Uncertainty principles compared for a quadratic-plus-octic potential in three dimensions

(a) A particle in three dimensions has H = −∇² + V with V = r⁸/2 + 2r² (ħ²/2m = 1). E₀ is its lowest energy. Find which inequalities for the kinetic energy T bound E₀, and how well.
(b) As in (a), with V = r⁸ + 2r².
(c) As in (a), with V = 4r⁸ + 2r².

Bounds are rounded outwards (lower ones down, upper ones up). Gaps and percentages come from the rounded numbers as printed.

(a) The ground state has no node, so work among radial states. Here ∇²ψ = ψ″ + 2ψ′/r, with weight r².

The radial field r^q has divergence (q + 2)r^(q − 1), so Cauchy–Schwarz gives 4T⟨r^(2q)⟩ ≥ (q + 2)²⟨r^(q − 1)⟩². The power means ⟨r^k⟩^(1/k) grow with k.

Hardy, q = −1. T ≥ (1/4)⟨1/r²⟩, so H ≥ U = r⁸/2 + 2r² + 1/(4r²), and
  r²(U − 7/5) = r¹⁰/2 + 2r⁴ − 7r²/5 + 1/4 = (49/25)(r² − 5/14)² + r¹⁰/2 + r⁴/25 ≥ 0
gives E₀ ≥ 7/5 = 1.4.

Coulomb, q = 0. With s = 1/⟨1/r⟩, T ≥ 1/s², while ⟨r⁸⟩ ≥ s⁸ and ⟨r²⟩ ≥ s². So ⟨H⟩ ≥ F = s⁸/2 + 2s² + 1/s², and
  s²(F − 23/8) = s¹⁰/2 + 2s⁴ − 23s²/8 + 1 = s²(s² − 1/2)²(s⁴/2 + s²/2 + 3/8) + (9/4)(s² − 2/3)² + s²/32 ≥ 0
gives E₀ ≥ 23/8 > 2.87.

Heisenberg, q = 1. With s = √⟨r²⟩, T ≥ 9/(4s²), while ⟨r⁸⟩ ≥ s⁸ and ⟨r²⟩ = s². So ⟨H⟩ ≥ F = s⁸/2 + 2s² + 9/(4s²), and
  s²(F − 23/5) = s¹⁰/2 + 2s⁴ − 23s²/5 + 9/4 = (s² − 4/5)²(s⁶/2 + 4s⁴/5 + 24s²/25 + 10169/21625) + (2209/865)(s² − 2053/2350)² ≥ 0
gives E₀ ≥ 23/5 = 4.6.

Upper bound. The mean energy of any trial state is at least E₀. The state ψ = e^(−ar²/2) has ⟨rⁿ⁺²⟩/⟨rⁿ⟩ = (n + 3)/(2a), and kinetic energy 3a/2. So ⟨H⟩ = 3a/2 + 945/(32a⁴) + 3/a, which has a minimum near a = 2.57, and a = 5/2 gives E₀ ≤ 15/4 + 189/250 + 6/5 = 2853/500 < 5.71.

A more flexible state does better. Take ψ = (1 + 3r²/2)φ with φ = e^(−15r²/8), so that ψ′/φ = −45r³/8 − 3r/4. Averaging over the normalized φ², ⟨rⁿ⁺²⟩/⟨rⁿ⟩ = 2(n + 3)/15, so ⟨r²⟩ = 2/5, ⟨r⁴⟩ = 4/15, ⟨r⁶⟩ = 56/225, ⟨r⁸⟩ = 112/375, ⟨r¹⁰⟩ = 2464/5625 and ⟨r¹²⟩ = 64064/84375. Then
  norm = ⟨9r⁴/4 + 3r² + 1⟩ = 3/5 + 6/5 + 1 = 14/5
  kinetic = ⟨2025r⁶/64 + 135r⁴/16 + 9r²/16⟩ = 63/8 + 9/4 + 9/40 = 207/20
  potential = ⟨9r¹²/8 + 3r¹⁰/2 + r⁸/2 + 9r⁶/2 + 6r⁴ + 2r²⟩ = 8008/9375 + 1232/1875 + 56/375 + 28/25 + 8/5 + 4/5 = 48568/9375
and E₀ ≤ (207/20 + 48568/9375)/(14/5) < 5.55.

So 4.60 ≤ E₀ ≤ 5.55, a gap of 17% of the zero-point energy. Numerically (uncertified) E₀ ≈ 5.498. On the same scale the lower bounds 1.40, 2.87 and 4.60 miss it by 75%, 48% and 16%, and the upper bounds 5.71 and 5.55 by 3.9% and 0.95%.

(b) Hardy, q = −1. T ≥ (1/4)⟨1/r²⟩, so H ≥ U = r⁸ + 2r² + 1/(4r²), and
  r²(U − 7/5) = r¹⁰ + 2r⁴ − 7r²/5 + 1/4 = (49/25)(r² − 5/14)² + r¹⁰ + r⁴/25 ≥ 0
gives E₀ ≥ 7/5 = 1.4.

Coulomb, q = 0. With s = 1/⟨1/r⟩, T ≥ 1/s², while ⟨r⁸⟩ ≥ s⁸ and ⟨r²⟩ ≥ s². So ⟨H⟩ ≥ F = s⁸ + 2s² + 1/s², and
  s²(F − 47/16) = s¹⁰ + 2s⁴ − 47s²/16 + 1 = s²(s² − 1/2)²(s⁴ + s² + 3/4) + (5/2)(s² − 5/8)² + 3/128 ≥ 0
gives E₀ ≥ 47/16 > 2.93.

Heisenberg, q = 1. With s = √⟨r²⟩, T ≥ 9/(4s²), while ⟨r⁸⟩ ≥ s⁸ and ⟨r²⟩ = s². So ⟨H⟩ ≥ F = s⁸ + 2s² + 9/(4s²), and
  s²(F − 24/5) = s¹⁰ + 2s⁴ − 24s²/5 + 9/4 = (s² − 4/5)²(s⁶ + 8s⁴/5 + 48s²/25 + 6/125) + 4(s² − 93/125)² + 321/62500 ≥ 0
gives E₀ ≥ 24/5 = 4.8.

Upper bound. The state ψ = e^(−ar²/2) has ⟨rⁿ⁺²⟩/⟨rⁿ⟩ = (n + 3)/(2a), and kinetic energy 3a/2. So ⟨H⟩ = 3a/2 + 945/(16a⁴) + 3/a, which has a minimum near a = 2.90, and a = 3 gives E₀ ≤ 9/2 + 35/48 + 1 = 299/48 < 6.23.

A more flexible state does better. Take ψ = (1 + 2r²)φ with φ = e^(−9r²/4), so that ψ′/φ = −9r³ − r/2. Averaging over the normalized φ², ⟨rⁿ⁺²⟩/⟨rⁿ⟩ = (n + 3)/9, so ⟨r²⟩ = 1/3, ⟨r⁴⟩ = 5/27, ⟨r⁶⟩ = 35/243, ⟨r⁸⟩ = 35/243, ⟨r¹⁰⟩ = 385/2187 and ⟨r¹²⟩ = 5005/19683. Then
  norm = ⟨4r⁴ + 4r² + 1⟩ = 20/27 + 4/3 + 1 = 83/27
  kinetic = ⟨81r⁶ + 9r⁴ + r²/4⟩ = 35/3 + 5/3 + 1/12 = 161/12
  potential = ⟨4r¹² + 4r¹⁰ + r⁸ + 8r⁶ + 8r⁴ + 2r²⟩ = 20020/19683 + 1540/2187 + 35/243 + 280/243 + 40/27 + 2/3 = 101677/19683
and E₀ ≤ (161/12 + 101677/19683)/(83/27) < 6.05.

So 4.80 ≤ E₀ ≤ 6.05, a gap of 21% of the zero-point energy. Numerically (uncertified) E₀ ≈ 5.954. On the same scale the lower bounds 1.40, 2.93 and 4.80 miss it by 76%, 51% and 19%, and the upper bounds 6.23 and 6.05 by 4.6% and 1.6%.

(c) Hardy, q = −1. T ≥ (1/4)⟨1/r²⟩, so H ≥ U = 4r⁸ + 2r² + 1/(4r²), and
  r²(U − 7/5) = 4r¹⁰ + 2r⁴ − 7r²/5 + 1/4 = (49/25)(r² − 5/14)² + 4r¹⁰ + r⁴/25 ≥ 0
gives E₀ ≥ 7/5 = 1.4.

Coulomb, q = 0. With s = 1/⟨1/r⟩, T ≥ 1/s², while ⟨r⁸⟩ ≥ s⁸ and ⟨r²⟩ ≥ s². So ⟨H⟩ ≥ F = 4s⁸ + 2s² + 1/s², and
  s²(F − 13/4) = 4s¹⁰ + 2s⁴ − 13s²/4 + 1 = (s² − 1/2)²(4s⁶ + 4s⁴ + 3s² + 4) ≥ 0
gives E₀ ≥ 13/4 = 3.25.

Heisenberg, q = 1. With s = √⟨r²⟩, T ≥ 9/(4s²), while ⟨r⁸⟩ ≥ s⁸ and ⟨r²⟩ = s². So ⟨H⟩ ≥ F = 4s⁸ + 2s² + 9/(4s²), and
  s²(F − 27/5) = 4s¹⁰ + 2s⁴ − 27s²/5 + 9/4 = (s² − 5/8)²(4s⁶ + 5s⁴ + 576s²/125 + 144/25) + 159s⁶/2000 + 3s⁴/64 ≥ 0
gives E₀ ≥ 27/5 = 5.4.

Upper bound. The state ψ = e^(−ar²/2) has ⟨rⁿ⁺²⟩/⟨rⁿ⟩ = (n + 3)/(2a), and kinetic energy 3a/2. So ⟨H⟩ = 3a/2 + 945/(4a⁴) + 3/a, which has a minimum near a = 3.74, and a = 4 gives E₀ ≤ 6 + 945/1024 + 3/4 = 7857/1024 < 7.68.

A more flexible state does better. Take ψ = (1 + 9r²/4)φ with φ = e^(−21r²/8), so that ψ′/φ = −189r³/16 − 3r/4. Averaging over the normalized φ², ⟨rⁿ⁺²⟩/⟨rⁿ⟩ = 2(n + 3)/21, so ⟨r²⟩ = 2/7, ⟨r⁴⟩ = 20/147, ⟨r⁶⟩ = 40/441, ⟨r⁸⟩ = 80/1029, ⟨r¹⁰⟩ = 1760/21609 and ⟨r¹²⟩ = 45760/453789. Then
  norm = ⟨81r⁴/16 + 9r²/2 + 1⟩ = 135/196 + 9/7 + 1 = 583/196
  kinetic = ⟨35721r⁶/256 + 567r⁴/32 + 9r²/16⟩ = 405/32 + 135/56 + 9/56 = 3411/224
  potential = ⟨81r¹²/4 + 18r¹⁰ + 4r⁸ + 81r⁶/8 + 9r⁴ + 2r²⟩ = 34320/16807 + 3520/2401 + 320/1029 + 45/49 + 60/49 + 4/7 = 329417/50421
and E₀ ≤ (3411/224 + 329417/50421)/(583/196) < 7.32.

So 5.40 ≤ E₀ ≤ 7.32, a gap of 27% of the zero-point energy. Numerically (uncertified) E₀ ≈ 7.201. On the same scale the lower bounds 1.40, 3.25 and 5.40 miss it by 81%, 55% and 25%, and the upper bounds 7.68 and 7.32 by 6.7% and 1.7%.